Beyond T2 with three-electron density matrices: selenoformaldehyde (H₂CSe), (8e, 8o)

The model geometry is planar C2v, with these bond lengths in Å: C–Se 1.74; each C–H 1.10. Angle: H1–C–H2 116°. H is the Coulomb Hamiltonian of 8 electrons in the 8 natural orbitals of a ¹A₁ CASSCF/def2-SVP solution, with 17 inner orbitals (9 a₁, 1 a₂, 3 b₁, 4 b₂) kept full. This finite model is defined by its integrals in double precision, and its lower bounds say nothing about the continuum.

Orbitals (C2v labels; main atomic weights):
1 (a₁): σ(C–H); C 2s 46%, H 1s 41%
2 (b₂): σ(C–H); C 2p 56%, H 1s 43%
3 (a₁): σ(C–Se); Se 4p 46%, C 2p 42%
4 (b₁): π(C–Se); Se 4p 56%, C 2p 43%
5 (b₁): π*(C–Se); C 2p 56%, Se 4p 43%
6 (a₁): σ*(C–Se); Se 4p 43%, C 2s 22%, C 2p 20%
7 (a₁): σ*(C–H); H 1s 53%, C 2s 21%
8 (b₂): σ*(C–H); H 1s 52%, C 2p 37%

The determinant Φ with occupations |22220000⟩ lies at −2438.4999 hartree. E is H's lowest singlet eigenvalue, in millihartree (mEh) from there, and −E will be called the correlation energy. How much of the gap that the two-electron conditions leave do the four three-electron conditions close, and which of them matter?

Energy bounds are rounded outwards (lower ones down, upper ones up). The gaps and percentages that follow come from the printed numbers, except the last sentence's shares, which are rounded to add up to 100%.

⟨H⟩ is linear in the one- and two-electron density matrices (the moments), so its minimum under conditions that every state obeys is a lower bound, here certified in interval arithmetic. The minimizing moments are called the optimum. With annihilators a, occupations n = a†a and their total N, ⟨B†B⟩ ≥ 0 for any linear combination B of monomials aa (D), a†a† (Q) or a†a (G). For aaa (T1) or a†aa (T2), the three-electron terms cancel in ⟨B†B + BB†⟩ ≥ 0. The moments are spin-invariant, and obey the sum rules ⟨X(N − 8)⟩ = ⟨XS_z⟩ = 0 for X = 1 or a†a.

Full CI (492 ¹A₁ functions) gives a state Ψ with the leading weights |22220000⟩ 0.917, |22202000⟩ 0.038, |22111100⟩ 0.012, |11220011⟩ 0.0054, |22020200⟩ 0.0045, |20220002⟩ 0.0037. Ψ proves E ≤ −108.8951 and is numerically exact, so a lower bound's gap to that is its own slack. With two-electron moments alone:
conditions | E ≥ | gap | gap over −E | seconds
DQG | −123.86 | 14.9649 | 14% | 0.2
DQG+T1 | −112.82 | 3.9249 | 3.6% | 0.4
DQG+T1+T2 | −109.374 | 0.4789 | 0.44% | 2.5

T1 and T2 each ask only that a sum of two squares be positive. With three-electron moments as further unknowns, each square can be held positive alone: ⟨B†B⟩ ≥ 0 for B of type aaa (D3) and a†a†a† (Q3), which add up to T1, and a†aa (E3) and a†a†a (F3), which add up to T2. The sum rules, now also with X = a†a†aa, tie the 56 electron triples to the 28 pairs. The unknowns grow from 352 to 4,488, and the new conditions are matrices of these sizes, by spatial symmetry.
operators | a₁ | a₂ | b₁ | b₂
D3, Q3, spin 1/2 | 52 | 32 | 42 | 42
D3, Q3, spin 3/2 | 12 | 16 | 14 | 14
E3, F3, spin 1/2 | 160 | 96 | 128 | 128
E3, F3, spin 3/2 | 64 | 48 | 56 | 56

Each line below adds some of them to DQG+T1+T2. An eigenvalue is the least value of a condition's mean square over B with coefficients of norm 1, and the last column has those below −10⁻⁵ of the conditions left out, at the optimum found. That optimum is uncertified. Its three-electron moments do not enter ⟨H⟩ and need not be unique, so one violated inequality can sometimes be mended at no cost, even where the whole condition cannot.
added | E ≥ | gap over −E | share of the DQG+T1+T2 gap closed | seconds | eigenvalues
D3 and Q3 | −109.373 | 0.44% | 0.2% | 69 | E3 −0.0044, F3 −0.0044
E3 | −109.0466 | 0.14% | 68% | 65 | Q3 −0.00071, F3 −0.0011
F3 | −109.0535 | 0.15% | 67% | 65 | D3 −0.00085, Q3 −0.00001, E3 −0.0013
E3 and F3 | −108.9374 | 0.039% | 91% | 77 | Q3 −0.00001
all four | −108.9363 | 0.038% | 91% | 82 | –

With D3 and Q3, the optimum violates F3, for example on orbitals 2 [σ(C–H)], 4 [π(C–Se)] and 5 [π*(C–Se)]. Take B₁ = a†₂↑a†₅↑a₄↓ and B₂ = a†₂↑a†₄↑a₅↓.
rounded mean of | Ψ | optimum
B₁†B₁ = (1−n₂↑)n₄↓(1−n₅↑) = n₄↓ − n₂↑n₄↓ − n₄↓n₅↑ + n₂↑n₄↓n₅↑ | 0.01007 | 0.01041
B₂†B₂ = (1−n₂↑)(1−n₄↑)n₅↓ | 0.00058 | 0.00039
B₁†B₂ = −(1−n₂↑)a†₄↑a†₄↓a₅↓a₅↑ | 0.00225 | 0.00244
In the last column the cross term's size exceeds the Cauchy–Schwarz limit √(0.01041×0.00039) = 0.00201. For B = B₁ − 4B₂, ⟨B†B⟩ = 0.01041 + 16×0.00039 − 8×0.00244 = −0.00287, against 0.00135 in Ψ. T2 lets this pass, because the optimum's ⟨BB†⟩ is about 13, which makes up for it. Imposing this 2×2 block alone gains next to nothing.

With E3, the optimum violates F3, for example on orbitals 1, 2 [σ(C–H)] and 8 [σ*(C–H)]. Take B₁ = a†₁↑a†₈↑a₈↓ and B₂ = a†₁↑a†₂↑a₂↓.
rounded mean of | Ψ | optimum
B₁†B₁ = (1−n₁↑)(1−n₈↑)n₈↓ = n₈↓ − n₁↑n₈↓ − n₈↑n₈↓ + n₁↑n₈↑n₈↓ | 0.00219 | 0.00220
B₂†B₂ = (1−n₁↑)(1−n₂↑)n₂↓ | 0.00022 | 0.00005
B₁†B₂ = (1−n₁↑)a†₂↑a†₈↓a₈↑a₂↓ | −0.00065 | −0.00066
In the last column the cross term's size exceeds the Cauchy–Schwarz limit √(0.00220×0.00005) = 0.00033. For B = B₁ + 3B₂, ⟨B†B⟩ = 0.00220 + 9×0.00005 − 6×0.00066 = −0.00131, against 0.00027 in Ψ. T2 lets this pass, because the optimum's ⟨BB†⟩ is about 0.017, which makes up for it. Imposing this 2×2 block alone gives E ≥ −109.0459, closing 0.5% of the gap of that rung.

With F3, the optimum violates E3, for example on orbitals 3 [σ(C–Se)], 4 [π(C–Se)], 5 [π*(C–Se)], 6 [σ*(C–Se)] and 7, 8 [σ*(C–H)]. Take B₁ = a†₈↓a₄↑a₃↑, B₂ = a†₈↓a₆↑a₅↑ and B₃ = a†₅↓a₈↑a₇↑.
rounded mean of | Ψ | optimum
B₁†B₁ = n₃↑n₄↑(1−n₈↓) = n₃↑n₄↑ − n₃↑n₄↑n₈↓ | 0.93047 | 0.93029
B₂†B₂ = n₅↑n₆↑(1−n₈↓) | 0.00250 | 0.00255
B₃†B₃ = (1−n₅↓)n₇↑n₈↑ | 0.00028 | 0.00036
B₁†B₂ = (1−n₈↓)a†₃↑a†₄↑a₆↑a₅↑ | −0.03979 | −0.03991
B₁†B₃ = a†₃↑a†₄↑a₈↓a†₅↓a₈↑a₇↑ = −a†₃↑a†₄↑a†₅↓a₈↓a₈↑a₇↑ | 0.00001 | −0.00009
B₂†B₃ = a†₅↑a†₆↑a₈↓a†₅↓a₈↑a₇↑ = a†₅↑a†₅↓a†₆↑a₈↓a₈↑a₇↑ | 0.00000 | −0.00083
For B = B₁ + 17B₂ + 23B₃, the last column gives ⟨B†B⟩ = 0.93029 + 289×0.00255 + 529×0.00036 − 34×0.03991 − 46×0.00009 − 782×0.00083 = −0.15246, against 0.44869 in Ψ. T2 lets this pass, because the optimum's ⟨BB†⟩ is about 27, which makes up for it. Imposing this 3×3 block alone gains next to nothing.

The optima can be compared with Ψ. In this selection, n with no arrow counts both spins, and S is an orbital's spin.
rounded mean of | Ψ | all four | DQG+T1+T2 | DQG
n₁ | 1.980 | 1.980 | 1.980 | 1.971
n₂ | 1.976 | 1.976 | 1.976 | 1.973
n₃ | 1.970 | 1.970 | 1.969 | 1.966
n₄ | 1.902 | 1.902 | 1.902 | 1.892
n₅ | 0.099 | 0.099 | 0.099 | 0.109
n₆ | 0.030 | 0.030 | 0.031 | 0.035
n₇ | 0.022 | 0.022 | 0.022 | 0.027
n₈ | 0.021 | 0.021 | 0.021 | 0.026
a†₅↑a†₅↓a₄↓a₄↑ | −0.192 | −0.192 | −0.191 | −0.196
a†₆↑a†₆↓a₃↓a₃↑ | −0.071 | −0.071 | −0.072 | −0.080
a†₈↑a†₈↓a₂↓a₂↑ | −0.063 | −0.063 | −0.063 | −0.070
S₃·S₆ | −0.009 | −0.009 | −0.009 | −0.011
S₄·S₅ | −0.009 | −0.009 | −0.009 | −0.007

So −108.9363 ≤ E ≤ −108.8951. The three-electron conditions divide the gap by about 0.4789/0.0412 = 12, for 33 times the run time. What is left is the sum of the certificate's squares in Ψ. In the one found, before rounding, F3 holds 50%, E3 holds 46% and the others 4%.